Testing whether energies add for a hindered plane rotor

(a) A plane rotor has H = −d²/dθ² + V with V = 2 cos θ − 2 cos 2θ, on 2π-periodic functions and in units of its rotational constant. E₀ is its lowest energy. The ground state has no node, so work among states even in θ. With c = cos θ ∈ [−1, 1], V = −4c² + 2c + 2. Let e₁ and e₂ be the corresponding energies with V replaced by V₁ = −4c² and by V₂ = 2c + 2. Prove or refute the claim E₀ ≥ e₁ + e₂.
(b) As in (a), with V = 4 cos θ − 2 cos 2θ (which becomes −4c² + 4c + 2) and V₂ = 4c + 2.
(c) As in (a), with V = 9 cos θ − 2 cos 2θ (which becomes −4c² + 9c + 2) and V₂ = 9c + 2.

Bounds are rounded outwards (lower ones down, upper ones up). Percentages and bounds on e₁ + e₂ come from the rounded numbers as printed.

(a) Adding the two Hamiltonians counts the kinetic energy twice, so the claim is not automatic. For real W(θ), integrating ‖ψ′ + Wψ‖² by parts gives H = A†A + U, with A = d/dθ + W and U = V + W′ − W². As A†A ≥ 0, H ≥ inf U, and a number lies under U if the difference can be written with no negative term.

For V₁. With W = (bc³ + ac) sin θ, U = b²c⁸ + (2ab − b²)c⁶ + (a² − 2ab + 4b)c⁴ + (−a² + 2a − 3b − 4)c² − a, and inf U is largest near a = 2.06 and b = −0.563. For W = (2c − c³/2) sin θ,
  W′ = −2c⁴ + 11c²/2 − 2 and W² = −c⁸/4 + 9c⁶/4 − 6c⁴ + 4c²
  U = c⁸/4 − 9c⁶/4 + 4c⁴ − 5c²/2 − 2
  U + 101/40 = c⁸/4 − 9c⁶/4 + 4c⁴ − 5c²/2 + 21/40 = (c² − 1/2)²[(1 − c²)(7/4 − c²/4) + 1/12] + (5/48)(c² − 4/5)² ≥ 0
so e₁ ≥ −101/40 > −2.53.

For V₂. With W = a sin θ, U = a²c² + (a + 2)c + 2 − a², and inf U is largest near a = −0.867. For W = −(4/5) sin θ,
  W′ = −4c/5 and W² = 16/25 − 16c²/25
  U = 16c²/25 + 6c/5 + 34/25
  U − 319/400 = 16c²/25 + 6c/5 + 9/16 = (16/25)(c + 15/16)² ≥ 0
so e₂ ≥ 319/400 > 0.79.

For V. Take ψ = 1 − 3c + 3c², so that ψ′ = (3 − 6c) sin θ. Averaging over the normalized measure, ⟨cⁿ⁺²⟩/⟨cⁿ⟩ = (n + 1)/(n + 2) and odd moments vanish, so ⟨c²⟩ = 1/2, ⟨c⁴⟩ = 3/8 and ⟨c⁶⟩ = 5/16. Then
  norm = ⟨9c⁴ − 18c³ + 15c² − 6c + 1⟩ = 27/8 + 15/2 + 1 = 95/8
  kinetic = ⟨−36c⁴ + 36c³ + 27c² − 36c + 9⟩ = −27/2 + 27/2 + 9 = 9
  potential = ⟨−36c⁶ + 90c⁵ − 78c⁴ + 18c³ + 14c² − 10c + 2⟩ = −45/4 − 117/4 + 7 + 2 = −63/2
and E₀ ≤ (9 − 63/2)/(95/8) = −36/19 < −1.89.

So E₀ ≤ −1.89 < −1.74 ≤ e₁ + e₂, and the claim is false. Numerically (uncertified) e₁ ≈ −2.455, e₂ ≈ 0.930 and E₀ ≈ −2.000, so the sum is off by 24% of the zero-point energy (2.00).

(b) For V₁. With W = ac sin θ, U = a²c⁴ + (−a² + 2a − 4)c² − a, and inf U is largest near a = 1.45. For W = (3c/2) sin θ,
  W′ = 3c² − 3/2 and W² = 9c²/4 − 9c⁴/4
  U = 9c⁴/4 − 13c²/4 − 3/2
  U + 107/40 = 9c⁴/4 − 13c²/4 + 47/40 = (9/4)(c² − 13/18)² + 1/720 ≥ 0
so e₁ ≥ −107/40 > −2.68.

For V₂. With W = a sin θ, U = a²c² + (a + 4)c + 2 − a², and inf U is largest near a = −1.28. For W = −(4/3) sin θ,
  W′ = −4c/3 and W² = 16/9 − 16c²/9
  U = 16c²/9 + 8c/3 + 2/9
  U + 7/9 = 16c²/9 + 8c/3 + 1 = (16/9)(c + 3/4)² ≥ 0
so e₂ ≥ −7/9 > −0.78.

For V. Take ψ = 1 − 5c + 5c², so that ψ′ = (5 − 10c) sin θ. Averaging over the normalized measure, ⟨cⁿ⁺²⟩/⟨cⁿ⟩ = (n + 1)/(n + 2) and odd moments vanish, so ⟨c²⟩ = 1/2, ⟨c⁴⟩ = 3/8 and ⟨c⁶⟩ = 5/16. Then
  norm = ⟨25c⁴ − 50c³ + 35c² − 10c + 1⟩ = 75/8 + 35/2 + 1 = 223/8
  kinetic = ⟨−100c⁴ + 100c³ + 75c² − 100c + 25⟩ = −75/2 + 75/2 + 25 = 25
  potential = ⟨−100c⁶ + 300c⁵ − 290c⁴ + 80c³ + 26c² − 16c + 2⟩ = −125/4 − 435/4 + 13 + 2 = −125
and E₀ ≤ (25 − 125)/(223/8) = −800/223 < −3.58.

So E₀ ≤ −3.58 < −3.46 ≤ e₁ + e₂, and the claim is false. Numerically (uncertified) e₁ ≈ −2.455, e₂ ≈ −0.652 and E₀ ≈ −3.750, so the sum is off by 29% of the zero-point energy (2.25).

(c) For V₁. With W = ac sin θ, U = a²c⁴ + (−a² + 2a − 4)c² − a, and inf U is largest near a = 1.45. For W = (3c/2) sin θ,
  W′ = 3c² − 3/2 and W² = 9c²/4 − 9c⁴/4
  U = 9c⁴/4 − 13c²/4 − 3/2
  U + 107/40 = 9c⁴/4 − 13c²/4 + 47/40 = (9/4)(c² − 13/18)² + 1/720 ≥ 0
so e₁ ≥ −107/40 > −2.68.

For V₂. With W = a sin θ, U = a²c² + (a + 9)c + 2 − a², and inf U is largest near a = −1.99. For W = −2 sin θ,
  W′ = −2c and W² = 4 − 4c²
  U = 4c² + 7c − 2
  U + 81/16 = 4c² + 7c + 49/16 = 4(c + 7/8)² ≥ 0
so e₂ ≥ −81/16 > −5.07.

For V. Take ψ = 1 − 7c + 7c², so that ψ′ = (7 − 14c) sin θ. Averaging over the normalized measure, ⟨cⁿ⁺²⟩/⟨cⁿ⟩ = (n + 1)/(n + 2) and odd moments vanish, so ⟨c²⟩ = 1/2, ⟨c⁴⟩ = 3/8 and ⟨c⁶⟩ = 5/16. Then
  norm = ⟨49c⁴ − 98c³ + 63c² − 14c + 1⟩ = 147/8 + 63/2 + 1 = 407/8
  kinetic = ⟨−196c⁴ + 196c³ + 147c² − 196c + 49⟩ = −147/2 + 147/2 + 49 = 49
  potential = ⟨−196c⁶ + 833c⁵ − 1036c⁴ + 427c³ − 4c² − 19c + 2⟩ = −245/4 − 777/2 − 2 + 2 = −1799/4
and E₀ ≤ (49 − 1799/4)/(407/8) = −3206/407 < −7.87.

So E₀ ≤ −7.87 < −7.75 ≤ e₁ + e₂, and the claim is false. Numerically (uncertified) e₁ ≈ −2.455, e₂ ≈ −4.943 and E₀ ≈ −8.239, so the sum is off by 30% of the zero-point energy (2.76).